Delsarte–Yudin bounds for 109 particles on the sphere S³ with the Riesz repulsion 1/r^(3/2)

N = 109 classical particles lie on the unit sphere in ℝ⁴, and r is the chord between two. The energy E sums 1/r^(3/2) over all 5886 pairs, and E₀ is its minimum.

Bounds are rounded outwards (lower ones down, upper ones up). Gaps come from the printed bounds, and shares of the gap are rounded so that they add up.

With t = x·y = 1 − r²/2, a pair has f(t) = 1/(2 − 2t)^(3/4). The zonal polynomials of S³ are P₁ = t, P₂ = (4t² − 1)/3, P₃ = 2t³ − t, P₄ = (16t⁴ − 12t² + 1)/5, P₅ = (16t⁵ − 16t³ + 3t)/3, P₆ = (64t⁶ − 80t⁴ + 24t² − 1)/7, … By the addition theorem, each structure factor S_k = 1 + (2/109) Σ_pairs P_k(t) is a sum of squares. For h = Σ c_k P_k,
E = 5940.5 c₀ − 54.5 h(1) + Σ_pairs (f − h) + 54.5 Σ_(k≥1) c_k S_k,
so E₀ ≥ 5940.5 c₀ − 54.5 h(1) if h ≤ f and c₁, c₂, … ≥ 0.

Where should h touch f? The uniform moments are ⟨t^j⟩ = 0, 1/4, 0, 1/8, 0, 5/64, 0, 7/128, 0, … If S₁ to S_m vanished, a particle's 108 partners would have Σ t^j = 109⟨t^j⟩ − 1 = −1, 105/4, −1, 101/8, −1, 481/64, −1, 635/128, −1, … up to j = m. Rule m, the Gauss or Radau quadrature for these sums, puts w partners at each root t of a polynomial. As f's derivatives are nonnegative, its Hermite interpolant there is an h ≤ f. Each has c_k ≥ 0, and proves E₀ ≥ 54.5 Σ w f. The last column is the rule's own 1 + Σ w P_(m+1)(t), which no real configuration can make negative. The table skips some m, and its entries are calculated from the unrounded t and w.
m | polynomial | t (w) | f(t) | lower bound | S_(m+1)
1 | 108t + 1 | −0.009 (108) | 0.5905 | 3475 | −35
2 | (t + 1)(428t − 101) | −1 (21.43), 0.236 (86.57) | 0.3536, 0.7276 | 3845 | −39
3 | 416t² + 12t − 101 | −0.507 (53.43), 0.479 (54.57) | 0.4371, 0.9690 | 4154 | −20
4 | (t + 1)(606t² − 178t − 101) | −1 (7.58), −0.287 (59.62), 0.581 (40.8) | 0.3536, 0.4921, 1.141 | 4282 | −21
5 | 190t³ + 12t² − 91t − 2 | −0.714 (26.4), −0.022 (53.33), 0.672 (28.27) | 0.3970, 0.5850, 1.373 | 4387 | −13
7 | 1264t⁴ + 160t³ − 888t² − 60t + 69 | −0.816 (14.29), −0.333 (37.75), 0.265 (38.86), 0.758 (17.09) | 0.3801, 0.4792, 0.7490, 1.722 | 4472.5 | −8.3
8 | (t + 1)(1840t⁴ − 416t³ − 1104t² + 156t + 69) | −1 (1.84), −0.698 (20.82), −0.200 (37.41), 0.346 (33.4), 0.778 (14.52) | 0.3536, 0.3998, 0.5187, 0.8175, 1.837 | 4488.3 | −7.4
9 | 288t⁵ + 80t⁴ − 256t³ − 48t² + 42t + 3 | −0.876 (8.11), −0.536 (24.72), −0.068 (34.22), 0.412 (28.2), 0.791 (12.75) | 0.3709, 0.4309, 0.5659, 0.8851, 1.924 | 4497.04 | −3.3
10 | (t + 1)(2496t⁵ + 80t⁴ − 2080t³ − 48t² + 312t + 3) | −1 (0.94), −0.802 (11.67), −0.451 (25.36), −0.010 (31.81), 0.435 (26.01), 0.795 (12.22) | 0.3536, 0.3823, 0.4498, 0.5904, 0.9129, 1.951 | 4499.06 | 0.82
At m = 11, the rule has a root outside (−1, 1). Rule 10 has S₁₂ = 11, S₁₃ = −0.93, S₁₄ = −4.0, S₁₅ = 0.40, S₁₆ = 1.6.

For an explicit h of degree 5, round the nodes to −0.7, −0.7, 0, 0, 0.7, 0.7 (doubled where h is tangent). Calculated unrounded and shown to 5 decimals, f's divided differences are
order 0: 0.39938, 0.39938, 0.5946, 0.5946, 1.46685, 1.46685
order 1: 0.1762, 0.27888, 0.44595, 1.24607, 3.66713
order 2: 0.14669, 0.23867, 1.14303, 3.45866
order 3: 0.13139, 0.64597, 3.30805
order 4: 0.36756, 1.90149
order 5: 1.09566
h = 0.39938 + 0.1762(t + 0.7) + 0.14669(t + 0.7)² + 0.13139(t + 0.7)²t + 0.36756(t + 0.7)²t² + 1.09566(t + 0.7)²t²(t − 0.7)
= 0.5946 + 0.44595t + 0.13493t² + 0.10909t³ + 1.13452t⁴ + 1.09566t⁵
= 0.77015 + 0.84289 P₁ + 0.73937 P₂ + 0.60238 P₃ + 0.35454 P₄ + 0.20544 P₅.
Here f − h = (t + 0.7)²t²(t − 0.7)² f⁽⁶⁾(ξ)/720 ≥ 0, h(1) = 3.51477 and E₀ ≥ 4383.

Rule 10 violates S₁₃ ≥ 0. Linear programs go further, with h ≤ f proved in interval arithmetic.
degree | k > 10 held at S_k ≈ 0 | nearest shells t (w) with w ≥ 0.01, uncertified | lower bound | next S_k ≤ −0.002 (k ≤ 30) | seconds
13 | 13 | −0.008 (31.68), 0.436 (25.95), 0.795 (12.21) | 4499.10 | S₁₄ = −4.8 | 0.04
14 | 13, 14 | 0.033 (27.15), 0.444 (24.96), 0.796 (12.08) | 4499.44 | S₁₅ = −3.3 | 0.04
15 | 13, 14, 15 | 0.095 (19.88), 0.452 (23.74), 0.796 (11.97) | 4499.70 | S₁₆ = −3.9 | 0.05
16 | 13, 14, 15, 16 | 0.193 (13.7), 0.465 (21.48), 0.797 (11.84) | 4499.98 | S₁₇ = −2.9 | 0.06
30 | 13, 14, 15, 16, 17, 18, 21, 22, 25, 26, 27, 28 | 0.29 (12.79), 0.484 (17.65), 0.798 (11.71) | 4500.21 | – | 0.09

The best of 1000 numerical descents has, numerically, 16 kinds of site, with t from −1 to 0.839. Its verified energy gives 4500.21 ≤ E₀ ≤ 4502.19. Random positions average 5079.4, so the correlation energy (the amount that the upper bound saves) is 577.2. Relative to the correlation energy, the gap is 178% at degree 1, 114% at 2, 60% at 3, 38% at 4, 20% at 5, 5.1% at 7, 2.4% at 8, 0.89% at 9, 0.54% at 10, 0.54% at 13, 0.48% at 14, 0.43% at 15, 0.38% at 16 and 0.34% at 30.

Of the remaining gap of 1.98, Σ (f − h) supplies 57.9% (all shares are uncertified, and from unrounded values). Here the trial's pairs are assigned to the relaxed optimum's nearest shell in t, for the first 7 of 12:
r | partners, relaxed | partners, trial | share of gap
0.636 | 11.7 | 12.09 | 55.2%
1.016 | 17.7 | 18.44 | 2.2%
1.192 | 12.8 | 12.64 | 0.4%
1.426 | 22.2 | 15.78 | 0.1%
1.508 | 5.46 | 13.03 | under 0.1%
1.631 | 10.5 | 9.27 | under 0.1%
1.744 | 14.3 | 10.72 | under 0.1%
The S_k supply 42.1%, with 10.3% from those that the next table leaves out. Forbidding P_k at degree 30 adds the last column to the relative gap. A 0 means zero within the solvers' tolerance.
k | c_k | relaxed S_k | trial S_k | share of gap | loss
1 | 0.943 | 0 | 3.6×10⁻⁷ | under 0.1% | 342%
2 | 0.948 | 0 | 0.00018 | 0.5% | 155%
8 | 0.126 | 0 | 0.0092 | 3.2% | 4.3%
9 | 0.0534 | 0 | 0.10 | 14.6% | 1.6%
10 | 0.0142 | 0 | 0.13 | 5.1% | 0.13%
11 | 0 | 3.3 | 3.9 | 0% | 0
12 | 0 | 5.7 | 4.0 | 0% | 0
13 | 0.00472 | 0 | 0.65 | 8.4% | 0.061%

No slack term can exceed the gap, so a ground state has every r ≥ 0.29 (by interval bounds on the last f − h; the trial's least is 0.568) and S₁ ≤ 1.98/(54.5c₁) ≤ 0.039, or |Σx| ≤ 2.1.